Branching on symmetry in a 2-RDM bound: 3 electrons in 8 orbitals of the radical cation of silylacetylene

C₂H₄Si⁺, the radical cation of silylacetylene (SMILES C#C[SiH3], with its heavy atoms numbered from the left). Its heavy atoms lie in the xy plane. Bond lengths in Å: C1–C2 1.21. We keep 3 electrons in 8 localized ROHF/cc-pVDZ orbitals of the doublet, and freeze the other 26. Filled in the mean field: 1 = πz(C1–C2). Half filled: 2 = π(C1–C2). Empty: 3 = πz*(C1–C2), 4 = π*(C1–C2), 5 = outer πz(C1–C2), 6 = outer πz′(C1–C2), 7 = outer δ(C1–C2), 8 = outer δ′(C1–C2). Outer orbitals lie beyond the valence shells.

H = Σ h_pq E_pq + ½ Σ (pq|rs)(E_pq E_rs − δ_qr E_ps), where E_pq = a_p†a_q + b_p†b_q, and a and b annihilate up and down electrons. Our bounds are for this finite model, defined by these rounded integrals, with h_pq = h_qp, (pq|rs) = (qp|rs) = (rs|pq) and all others zero. Repulsion integrals under 8 were replaced by their mean field. All energies are in millihartree.
h11 = −1653, h22 = −1628, h33 = −1278, h44 = −1288, h55 = −684, h66 = −412, h77 = −423, h88 = −356, h15 = 192, h24 = −15, h27 = 3, h35 = −11, h36 = 28, h38 = −6, h47 = 1, h56 = −7, h58 = 2, h68 = 30
(11|11) = 498, (11|22) = 446, (11|33) = 493, (11|44) = 459, (11|55) = 394, (11|66) = 375, (11|77) = 465, (11|88) = 446, (22|22) = 474, (22|33) = 447, (22|44) = 483, (22|55) = 359, (22|66) = 351, (22|77) = 427, (22|88) = 432, (33|33) = 518, (33|44) = 477, (33|55) = 389, (33|66) = 383, (33|77) = 452, (33|88) = 441, (44|44) = 520, (44|55) = 368, (44|66) = 365, (44|77) = 434, (44|88) = 439, (55|55) = 340, (55|66) = 322, (55|77) = 372, (55|88) = 359, (66|66) = 322, (66|77) = 354, (66|88) = 348, (77|77) = 461, (77|88) = 426, (88|88) = 436
(12|12) = 20, (13|13) = 139, (14|14) = 14, (15|15) = 64, (16|16) = 35, (17|17) = 74, (18|18) = 55, (23|23) = 14, (24|24) = 135, (26|26) = 13, (27|27) = 27, (28|28) = 48, (34|34) = 21, (35|35) = 38, (36|36) = 55, (37|37) = 32, (38|38) = 36, (46|46) = 10, (47|47) = 18, (48|48) = 28, (56|56) = 64, (57|57) = 14, (58|58) = 17, (68|68) = 16, (78|78) = 12
(11|15) = −102, (11|24) = 8, (11|36) = −90, (11|38) = 39, (11|68) = 36, (22|15) = −90, (22|36) = −81, (22|38) = 30, (22|68) = 42, (33|13) = −9, (33|15) = −104, (33|36) = −97, (33|38) = 41, (33|68) = 30, (44|15) = −95, (44|36) = −88, (44|38) = 36, (44|68) = 38, (55|13) = 13, (55|15) = −60, (55|24) = 13, (55|36) = −54, (55|38) = 23, (55|56) = 12, (55|68) = 19, (66|15) = −52, (66|36) = −48, (66|38) = 19, (66|68) = 19, (77|15) = −74, (77|36) = −66, (77|38) = 28, (77|68) = 36, (88|15) = −74, (88|36) = −64, (88|38) = 29, (88|68) = 39
(12|34) = 18, (13|16) = −34, (13|18) = 15, (13|24) = 109, (13|35) = −47, (13|56) = 81, (13|58) = −32, (14|23) = 14, (15|35) = 8, (15|36) = 53, (15|38) = −22, (15|68) = −11, (16|18) = 10, (16|24) = −29, (16|35) = 32, (16|56) = −12, (17|26) = 18, (17|28) = 40, (17|57) = 14, (18|27) = −15, (18|35) = −12, (24|35) = −37, (24|56) = 67, (24|58) = −25, (26|28) = 19, (28|57) = 9, (35|56) = −18, (36|38) = −10, (36|68) = −9, (37|48) = 16, (38|47) = −8, (46|48) = 9, (56|58) = −22

We want a narrow window on the energy E of the lowest doublet. Does symmetry help more than further positivity conditions? The variational 2-RDM (two-electron reduced density matrix) lower bound, or bootstrap, is a semidefinite program. Its unknowns are the one- and two-body moments (expectation values), and it minimizes ⟨H⟩ under conditions that the true state meets. The moments that it finds, the minimizer, need not be those of any state. They can be taken real, and averaged over spin rotations and the changes of orbitals' signs that leave H unchanged. For an open shell, averaging over rotations makes the program smaller but the bound weaker. We start with the sum rules ⟨N⟩ = 3, ⟨E_pq N⟩ = 3⟨E_pq⟩ and ⟨S²⟩ = ¾, and with ⟨O†O⟩ ≥ 0 for every O that removes two electrons (the P condition), adds two (Q) or moves one (G). Our plan from the start is to branch on a symmetry. In the first step we compare that with some cheap conditions, and then we set a target for the gap. At each later step we try further conditions, going on to larger ones, up to a limit, if none gains much. We shortlist them by their results, and from that list keep the cheapest that meets the target, or else the cheapest that gains at least half as much as the best.

For orbital 1, say, n1 = E11, m1 = 2 − n1, q1 = n1 − 1, S1 is its spin, and z1, s1 and d1 project on zero, single and double occupation. A configuration lists the number of electrons in each orbital. The upper bound comes from a trial state, here the lowest doublet eigenvector, at −3611.992. Its main configurations, with their weights rounded down, are 21000000 95.9%, 01200000 1.9%, 10110000 1.7%, 01002000 0.11%, 01000020 0.07%, 10000011 0.06%. Numbers are computed in floating point unless they are called proved. Proved bounds are rounded outwards. Unproved energies and gains can be off by 1 in their last digit, as we round them so that they add up. Working uses the printed numbers, an expectation value given without working uses the unrounded moments, and a 0 may be a small number rounded.

Step 1. P, Q and G give −3616.468, which leaves a gap of 4.476. We show a few of the moments, rounded, in units of 10⁻⁴. We mostly pick ones that differ a lot from the trial state's, or that a test below depends on.
moment | meaning | trial state | minimizer
m1 | holes in πz(C1–C2) | 623 | 3317
n3 | electrons in πz*(C1–C2) | 557 | 530
q2 | excess electrons in π(C1–C2) | −183 | 2359
s2 | π(C1–C2) singly occupied | 9817 | 6983
S2·S3 | spin correlation of π(C1–C2) and πz*(C1–C2) | 0 | 79
E21² | a pair from πz(C1–C2) to π(C1–C2) | 0 | −417
E42² | a pair from π(C1–C2) to π*(C1–C2) | 0 | −1076
Against the trial state, the minimizer changes the terms of H that move no electrons by +6.59. Among the others, it saves most on moving a pair from π(C1–C2) to π*(C1–C2) (−14.53).

To find the numbered tests, we scan thousands of simple inequalities at the minimizer, and pick a few that it breaks, favouring short ones with a large estimated gain. For contrast, we sometimes add one that it meets.

(1) The spin of π(C1–C2) can couple to πz*(C1–C2) only while that holds one electron, and S2·S3 is −¾ in a singlet and ¼ in a triplet. So S2·S3 ≤ ¼ s3.
⟨¼ s3 − S2·S3⟩ = ¼(134) − 79 = −45.5, which is impossible. The trial state gives 44. Mixing in 45.5/89.5 ≈ 51% of the trial state would repair it, so alone it can close at most that much of the gap.

Erdahl's T1 condition is ⟨O†O + OO†⟩ ≥ 0 for any sum O of products of three annihilators. The three-body terms cancel. T2 is like T1, but for products of a creator followed by two annihilators. T2′ extends T2 by letting each of its two squares add its own single annihilators, on any of the same orbitals, to O. Braces limit O to some orbitals. Three sets in braces give the orbitals for each of O's three factors. Doublet or quartet limits O to that spin. We can ask that a few orbitals have a positive reduced density matrix, with only the electron numbers and spins that the other orbitals can complete. Its higher moments are new unknowns, shared with any other condition on those orbitals.
A condition's cost is its number of Lagrange multipliers: one for an equation or inequality, and r(r + 1)/2 for each spin block with r rows, which makes 6304 for P, Q and G. Its least eigenvalue is that of its matrix at the current minimizer, in the moments' units, with a row for each distinct product of operators. Its gain is the rise in the bound when we add it and solve again. A density matrix has a row for each allowed state. Higher moments are chosen to make the least eigenvalue as large as possible, even where kept conditions share them.
To search for good orbitals for a type of condition, we estimate the gains of many choices, solve with up to three of the most promising, and list the best. Other candidates may just take the orbitals of a numbered test. In all we solve with 8 conditions, and list 6.
condition | cost | least eigenvalue | gain
(1) alone | 1 | – | 0.145
(1) for every choice of orbitals | 56 | – | 0.175
doublet T1 on {1,2,3}{1,2,3}{2,3,4} | 153 | −142 | 0.297
density matrices of {1,2,3}, {1,3,4}, {2,3,4} and {2,3,8} | 280 | −34 | 2.264
T2′ on {1,3,4} | 606 | −41 | 0.315
quartet T2 on {1,3,4,5}†{1,3,4,5}{2,3,4,5} | 820 | −56 | 0.575

Now consider symmetry. Every term of H changes the number of electrons in {2,4,7} by an even amount, so an eigenstate can be taken to have a definite parity there, which is that of the number of singly occupied orbitals.
{2,4,7} is odd in the trial state, which requires four inequalities. The minimizer does worst on −1 + s2 + s4 + s7 ≥ 0, with ⟨−1 + s2 + s4 + s7⟩ = −10000 + 6983 + 136 + 8 = −2873, which shows that it mixes in the other parity.

We can add the density matrix of such a set with both parities, or branch: solve once with only its even states and once with only its odd ones, and take the lower of the two bounds.
orbitals | both parities | even | odd | gain
{2,4,7} | −3616.468 | −3609.471 | −3614.534 | 1.934
As planned, we branch on {2,4,7}, which gains less than the best of the conditions above, even though we put a low cap on their cost. Adding all of T1 instead would gain 0.395 at a cost of 15792. The even branch is already above the trial state, so only the odd one needs more work, and its gap is 2.542. We set a target of 0.2. From now on, a density matrix keeps only the states that can occur in that branch.

Step 2.
moment | meaning | trial state | minimizer
d3 | πz*(C1–C2) doubly occupied | 191 | 203
z1 | πz(C1–C2) empty | 219 | 252
S1·S2 | spin correlation of πz(C1–C2) and π(C1–C2) | 0 | −42
S2·S3 | spin correlation of π(C1–C2) and πz*(C1–C2) | 0 | 97
E41E32 | electrons from πz(C1–C2) to π*(C1–C2) and from π(C1–C2) to πz*(C1–C2) | 550 | 288

The negative eigenvalues of the whole T1 matrix, over spin orbitals, add up to −269 in those units, with most weight on products of the orbitals 123 (32%), 113 (20%), 114 (17%) and 223 (12%). Those of T2 add up to −1687, led by 3†23 (8%), 1†13 (7%), 2†13 (6%) and 3†13 (6%).

(2) An odd number of electrons in π(C1–C2) leaves a net spin. With Y = q2 and T = 2 S1 − S2 + 2 S3, Y + 2Tz is odd, so its square is at least 1, and averaging over rotations gives 3Y² + 4T² ≥ 3.
⟨Y²⟩ = ⟨1 − s2⟩ = 10000 − 9776 = 224
⟨T²⟩ = ⟨3 s1 + ¾ s2 + 3 s3 − 4 S1·S2 + 8 S1·S3 − 4 S2·S3⟩ = 3(183) + ¾(9776) + 3(205) − 4(−42) + 8(−135) − 4(97) = 7196
⟨3Y² + 4T² − 3⟩ = 3(224) + 4(7196) − 30000 = −544, which is impossible. The trial state gives 403.

(3) W = 5 S1·S3 − 3 S2·S3 vanishes unless πz*(C1–C2) has an unpaired electron. If only orbital 1 has one too, W ≥ −15/4, and if only 2 has, W ≥ −¾. If both have, W is ½ in the quartet and −4 or 3 in the doublets. So W ≥ −4 s3.
⟨4 s3 + 5 S1·S3 − 3 S2·S3⟩ = 4(205) + 5(−135) − 3(97) = −146, which is impossible. The trial state gives 92.

(4) While π(C1–C2) holds one electron, the other orbitals have spin 0 or 1, to make ½ in all. Then S2·S = ½(S² + S2² − (S − S2)²) is ¾ or −¼. So S2·S ≤ ¾ s2.
⟨S2·S⟩ = ⟨¾ s2 + S1·S2 + S2·S3 + S2·S4 + S2·S5 + S2·S6 + S2·S7 + S2·S8⟩ = ¾(9776) + (−42) + 97 + 0 + (−15) + 0 + 0 + (−2) = 7370
⟨¾ s2 − S2·S⟩ = ¾(9776) − 7370 = −38, which is impossible. The trial state gives 0.

A triangle inequality says that the probabilities of an occupation pattern on three spin orbitals and of its opposite have a nonnegative sum.
We solve with 16 conditions, and list 12.
condition | cost | least eigenvalue | gain
(4) alone | 1 | – | 0.358
(4) for every choice of orbitals | 8 | – | 0.358
density matrix of {1,2,3} | 44 | −29 | 0.784
(2) for every choice of orbitals | 168 | – | 0.120
density matrices of {1,2,3}, {1,2,5}, {1,3,4} and {2,3,4} | 176 | −41 | 1.117
density matrices of {1,2,3}, {1,3,4}, {2,3,4} and {2,3,8} | 176 | −41 | 1.095
T2′ on {1,2,4}†{3}{1,3,4} | 297 | −51 | 0.521
(3) for every choice of orbitals | 336 | – | 0.275
T2 on {1,3}†{2,4}{1,3,6} | 378 | −72 | 0.645
T1 on {1,2,3}{1,2,3}{2,3,4,6} | 379 | −45 | 0.354
all triangle inequalities | 1120 | −8.5 | 0.132
quartet T2 on {1,2,3,4,7} | 1275 | −21 | 0.673
We keep the density matrix of {1,2,3}, and the gap falls to 1.758.

Step 3. The unit is now 10⁻⁵.
moment | meaning | trial state | minimizer
m1 | holes in πz(C1–C2) | 6226 | 6687
S1·S2 | spin correlation of πz(C1–C2) and π(C1–C2) | 2 | 44
S2·S5 | spin correlation of π(C1–C2) and outer πz(C1–C2) | −2 | 31
S3·S4 | spin correlation of πz*(C1–C2) and π*(C1–C2) | −355 | −552
E31E42 | electrons from πz(C1–C2) to πz*(C1–C2) and from π(C1–C2) to π*(C1–C2) | −17794 | −19139

The negative eigenvalues of T1 add up to −55, led by 113 (98%). Those of T2 add up to −5732, led by 4†13 (6%), 1†13 (6%), 3†13 (5%) and 3†14 (3%).

(5) The spin of π(C1–C2) can couple to outer πz(C1–C2) only while that holds one electron. So S2·S5 ≤ ¼ s5.
⟨¼ s5 − S2·S5⟩ = ¼(24) − 31 = −25, which is impossible. The trial state gives 10.1. So alone it can close at most 25/35.1 ≈ 71% of the gap.

(6) Let T = S2 + S8, the spin of π(C1–C2) and outer δ′(C1–C2), and R = S − T. They must couple to spin ½, so T·S = ½(S² + T² − R²) is 0 if T² = 0, and otherwise has these ranges: T² = ¾, −¼ to ¾; T² = 2, −½ to 1. So T² − T·S ≥ 0.
⟨T·R⟩ = ⟨S1·S2 + S2·S3 + S2·S4 + S2·S5 + S2·S6 + S2·S7 + S1·S8 + S3·S8 + S4·S8 + S5·S8 + S6·S8 + S7·S8⟩ = 44 + 0 + 0 + 31 + 1 + 0 + (−21) + (−3) + (−1) + 7 + (−3) + 13 = 68
With T·S = T² + T·R, ⟨T² − T·S⟩ = ⟨−T·R⟩ = −68, which is impossible. The trial state gives 12.9.

(7) X = m1 − n3 − n5 − n7, or 2 less the electrons in πz(C1–C2), πz*(C1–C2), outer πz(C1–C2) and outer δ(C1–C2), takes integer values, so X² ≥ X.
⟨X⟩ = ⟨m1 − n3 − n5 − n7⟩ = 6687 − 5948 − 298 − 227 = 214
⟨X²⟩ = ⟨m1 + n3 + n5 + n7 + 2 z1 + 2 d3 + 2 d5 + 2 d7 − 2 m1n3 − 2 m1n5 − 2 m1n7 + 2 n3n5 + 2 n3n7 + 2 n5n7⟩ = 6687 + 5948 + 298 + 227 + 2(2384) + 2(2005) + 2(137) + 2(69) − 2(10150) − 2(571) − 2(367) + 2(55) + 2(0) + 2(0) = 284
⟨½X(X − 1)⟩ = ½(284) − ½(214) = 35, so it holds. The trial state gives 76.

We solve with 11 conditions, and list 8.
condition | cost | least eigenvalue | gain
(5) alone | 1 | – | 0.018
(6) for every choice of orbitals | 28 | – | 0.068
density matrix of {1,3,5,7} | 132 | −9.3 | 0.028
density matrices of {1,2,3}, {1,2,5}, {1,3,4} and {2,3,4} | 176 | −31 | 0.333
density matrices of {1,2,5}, {1,3,4}, {1,7,8} and {2,3,5} | 176 | −23 | 0.465
T1 on {1,2,3,4,5} | 875 | 102 | 0.000
T2′ on {3,4,5,6}†{1,2}{1,2,3} | 1068 | −69 | 0.357
T2 on {1,2,3,4}†{3,4}{1,2,3,4} | 1386 | −97 | 0.436
We keep the density matrices of {1,2,5}, {1,3,4}, {1,7,8} and {2,3,5}, and the gap falls to 1.293.

Step 4.
moment | meaning | trial state | minimizer
m1 | holes in πz(C1–C2) | 6226 | 6697
n3 | electrons in πz*(C1–C2) | 5572 | 5984
S3·S4 | spin correlation of πz*(C1–C2) and π*(C1–C2) | −355 | −466
E31² | a pair from πz(C1–C2) to πz*(C1–C2) | −27057 | −27717
E31E42 | electrons from πz(C1–C2) to πz*(C1–C2) and from π(C1–C2) to π*(C1–C2) | −17794 | −18875
Against the trial state, the minimizer changes the terms of H that move no electrons by +2.70. Among the others, it saves most on moving two electrons from πz(C1–C2) and π(C1–C2) to πz*(C1–C2) and π*(C1–C2) (−2.41), then a pair from πz(C1–C2) to πz*(C1–C2) (−0.92).

The negative eigenvalues of T1 add up to −25, led by 113 (87%), 122 (11%) and 116 (1%). Those of T2 add up to −2561, led by 3†13 (7%), 1†13 (6%), 4†34 (4%) and 2†12 (4%).

(8) The spin of outer δ′(C1–C2) can't pair fully with πz(C1–C2) and π(C1–C2) at once. They have spin j ≤ 1, and its product with a spin ½ is at least −(j + 1)/2. So S8·(S1 + S2) ≥ −s8.
⟨s8 + S1·S8 + S2·S8⟩ = 47 + (−16) + (−12) = 19, so it holds. The trial state gives 53.

We solve with 22 conditions, and list 12.
condition | cost | least eigenvalue | gain
quartet T2 on {1,6,7,8} | 300 | −2.6 | 0.013
T2 on {1,4,5}†{1,4}{2,3} | 378 | −38 | 0.024
T2′ on {3,7,8} | 606 | −0.94 | 0.002
T1 on {1,2,3,4,5} | 875 | 82 | 0.000
T2′ on {2,3,4}†{1,3}{2,3,4} | 981 | −124 | 0.198
all triangle inequalities | 1120 | 8.2 | 0.000
T2 on {1,2,3,4}†{3,4}{1,2,3,4} | 1386 | −112 | 0.269
T1 on {1,2,3,4,5,6} | 2695 | 72 | 0.000
T2′ on {1,2,3,4} | 2928 | −192 | 0.457
T2 on {1,2,3,4,6}†{1,2,4}{1,3,4} | 2950 | −154 | 0.325
T2′ on {2,3,4,5,6,7,8}†{1,2}{1,2,3,4} | 5680 | −49 | 0.511
T1 on {1,3,4,5,6,7,8} | 6958 | −2.8 | 0.001
We keep T2 on {1,2,3,4}†{3,4}{1,2,3,4}, and the gap falls to 1.024.

Step 5. The unit is now 10⁻⁴.
moment | meaning | trial state | minimizer
m1 | holes in πz(C1–C2) | 623 | 657
n3 | electrons in πz*(C1–C2) | 557 | 581
S3·S4 | spin correlation of πz*(C1–C2) and π*(C1–C2) | −35 | −44
E31² | a pair from πz(C1–C2) to πz*(C1–C2) | −2706 | −2749
E31E42 | electrons from πz(C1–C2) to πz*(C1–C2) and from π(C1–C2) to π*(C1–C2) | −1779 | −1829

The negative eigenvalues of T2 add up to −232, led by 3†14 (6%), 3†13 (6%), 3†18 (4%) and 3†17 (3%).

We solve with 7 conditions, and list 4.
condition | cost | least eigenvalue | gain
T2′ on {3,7,8} | 606 | −0.02 | 0.000
quartet T2 on {1,2,5,6,7,8} | 4095 | −1.1 | 0.036
T2′ on {2,3,4,5,6,7,8}†{1,2}{1,2,3,4} | 5680 | −3.6 | 0.385
T2′ on {1,2,3,4,5,7}†{1,2,3}{1,2,3,4} | 5919 | −6.0 | 0.231
We keep T2′ on {2,3,4,5,6,7,8}†{1,2}{1,2,3,4}, and the gap falls to 0.639.

Step 6.
moment | meaning | trial state | minimizer
m1 | holes in πz(C1–C2) | 623 | 653
n3 | electrons in πz*(C1–C2) | 557 | 578
S3·S4 | spin correlation of πz*(C1–C2) and π*(C1–C2) | −35 | −42
E31E24 | electrons from πz(C1–C2) to πz*(C1–C2) and from π*(C1–C2) to π(C1–C2) | 252 | 236
E41E32 | electrons from πz(C1–C2) to π*(C1–C2) and from π(C1–C2) to πz*(C1–C2) | 550 | 513

The negative eigenvalues of T1 add up to −2, led by 113 (59%), 114 (37%), 123 (2%) and 334 (1%). Those of T2 add up to −143, led by 3†13 (5%), 2†12 (4%), 3†14 (4%) and 1†13 (4%).

We solve with 11 conditions, and list 8.
condition | cost | least eigenvalue | gain
density matrix of {1,2,3,4} | 142 | −1.9 | 0.401
T2′ on {1,2,3,4} | 2928 | −4.4 | 0.076
T2′ on {1,2,3,4,5,7}†{1,2,3}{1,2,3,4} | 5919 | −4.5 | 0.072
T2′ on {1,2,3,4,5,6}†{1,2,3,4}{1,2,3,4} | 6552 | −5.3 | 0.188
T2 on {1,2,3,4,6}†{1,2,3,6}{1,2,3,4,6} | 8535 | −5.4 | 0.088
T2′ on {1,2,3,4,5,6,8}†{2,3,5}{1,2,3,4} | 13951 | −4.5 | 0.147
all of T1 | 15792 | −0.64 | 0.001
T2 on {1,2,3,4,5,6,7}†{1,2,3}{1,2,3,4,5,7} | 21525 | −6.2 | 0.109
We keep the density matrix of {1,2,3,4}, and the gap falls to 0.238.

We stop here, at our limit of six steps.

The bound falls short of the target. Without branching, the same additions and the density matrix of {2,4,7} with both parities would leave 0.276. For comparison, the odd branch would leave 2.062 with all of T1 at a cost of 15792, or 0.112 with all of T2′ at a cost of 164856.

For the member of the multiplet with Sz = S, which S₊ annihilates, instead of the average over rotations, P, Q and G alone would cost 18200 and leave an energy gap of 1.423.

For the conditions that we kept, the Lagrange multipliers write H as a constant plus terms with nonnegative expectation values (a sum-of-squares certificate, too long to print). Rounding them and the trial state, checking in exact arithmetic and rounding the result outwards proves that the even branch is at least −3609.471, and that −3612.231 ≤ E ≤ −3611.991.
Evaluating the certificate in the trial state shows where the remaining gap is, rounded so as to add up: 0.048 in P, 0.051 in G, 0.003 in the density matrices of {1,2,5}, {1,3,4}, {1,7,8} and {2,3,5}, 0.038 in T2′ on {2,3,4,5,6,7,8}†{1,2}{1,2,3,4} and 0.098 in the density matrix of {1,2,3,4}. The other conditions have under 0.001 each.